A pentomino in the magnetic field B = 3

· ■ ·
■ ■ ■
■ · ·

These unit squares have the origin at the picture's lower left corner. Bound the lowest eigenvalue λ₁ of the continuum (−i∇ − A)², with curl A = B and hard walls.

Bounds, including that on |A|, are rounded outwards (lower ones down, upper ones up). Percentages come from the printed bounds.

The flux is 3×5/2π = 2.39 quanta. Take A = B(0.1x − 0.5y + 0.6, 0.5x − 0.1y − 0.6).

hull corner | A/B | squared
(2, 3) | (−0.7, 0.1) | 0.5
(1, 3) | (−0.8, −0.4) | 0.8
(0, 2) | (−0.4, −0.8) | 0.8
(0, 0) | (0.6, −0.6) | 0.72
(1, 0) | (0.7, −0.1) | 0.5
(3, 1) | (0.4, 0.8) | 0.8
(3, 2) | (−0.1, 0.7) | 0.5

So |A| ≤ 0.895B, and by the triangle inequality no √λₙ moves faster than 0.895 per unit of B. If the bound so carried for level n exceeds Ritz value n − 1, Lehmann–Goerisch restores tight lower bounds below n. Each step thus spends at least one level. At B = 0, where Lehmann–Goerisch starts the chain from Liu's bound on a higher level, 7.7687 ≤ λ₁ ≤ 7.7700. Each row carries one bound to the next field, checks it against the Ritz value below it, and encloses λ₁ there.

at the old B | new B | carried bound | Ritz | λ₁
λ₁₆ ≥ 53.21 | 0.28 | (√53.21 − 0.2506)² ≥ 49.61 | λ₁₅ ≤ 49.41 | 7.771 to 7.774
λ₁₄ ≥ 48.85 | 0.44 | (√48.85 − 0.1432)² ≥ 46.86 | λ₁₃ ≤ 46.53 | 7.776 to 7.778
λ₁₃ ≥ 46.34 | 0.48 | (√46.34 − 0.0358)² ≥ 45.85 | λ₁₂ ≤ 45.47 | 7.777 to 7.780
λ₁₂ ≥ 45.30 | 0.66 | (√45.30 − 0.1611)² ≥ 43.15 | λ₁₁ ≤ 42.81 | 7.785 to 7.788
λ₁₁ ≥ 42.53 | 0.86 | (√42.53 − 0.179)² ≥ 40.22 | λ₁₀ ≤ 39.72 | 7.798 to 7.800
λ₁₀ ≥ 39.34 | 1.14 | (√39.34 − 0.2506)² ≥ 36.25 | λ₉ ≤ 35.87 | 7.820 to 7.823
λ₉ ≥ 35.59 | 1.54 | (√35.59 − 0.358)² ≥ 31.44 | λ₈ ≤ 31.23 | 7.864 to 7.867
λ₈ ≥ 31.05 | 1.7 | (√31.05 − 0.1432)² ≥ 29.47 | λ₇ ≤ 29.23 | 7.885 to 7.888
λ₇ ≥ 29.01 | 2.08 | (√29.01 − 0.3401)² ≥ 25.46 | λ₆ ≤ 25.30 | 7.943 to 7.946
λ₆ ≥ 25.09 | 2.7 | (√25.09 − 0.5549)² ≥ 19.83 | λ₅ ≤ 19.73 | 8.062 to 8.065
λ₅ ≥ 19.70 | 3 | (√19.70 − 0.2685)² ≥ 17.38 | λ₄ ≤ 16.78 | 8.1304 to 8.1330

After 11 steps with 1311 quintic functions (3.0 s), 8.1304 ≤ λ₁ ≤ 8.1330, a width of 0.71% of the magnetic shift, which is about 8.1330 − 7.7687 = 0.3643. Also 11.10 ≤ λ₂ ≤ 11.11 and 14.79 ≤ λ₃ ≤ 14.80. The Landau bound λ₁ ≥ B reaches 37% of λ₁, and the diamagnetic bound, which is the field-free 7.7687, reaches 96%. Uncertified, the field-free state has the position covariance C ≈ [0.227, 0.056; 0.056, 0.114], so its shift B² det C/tr C ≈ 0.600 in the best linear gauge is 1.65 times the true one.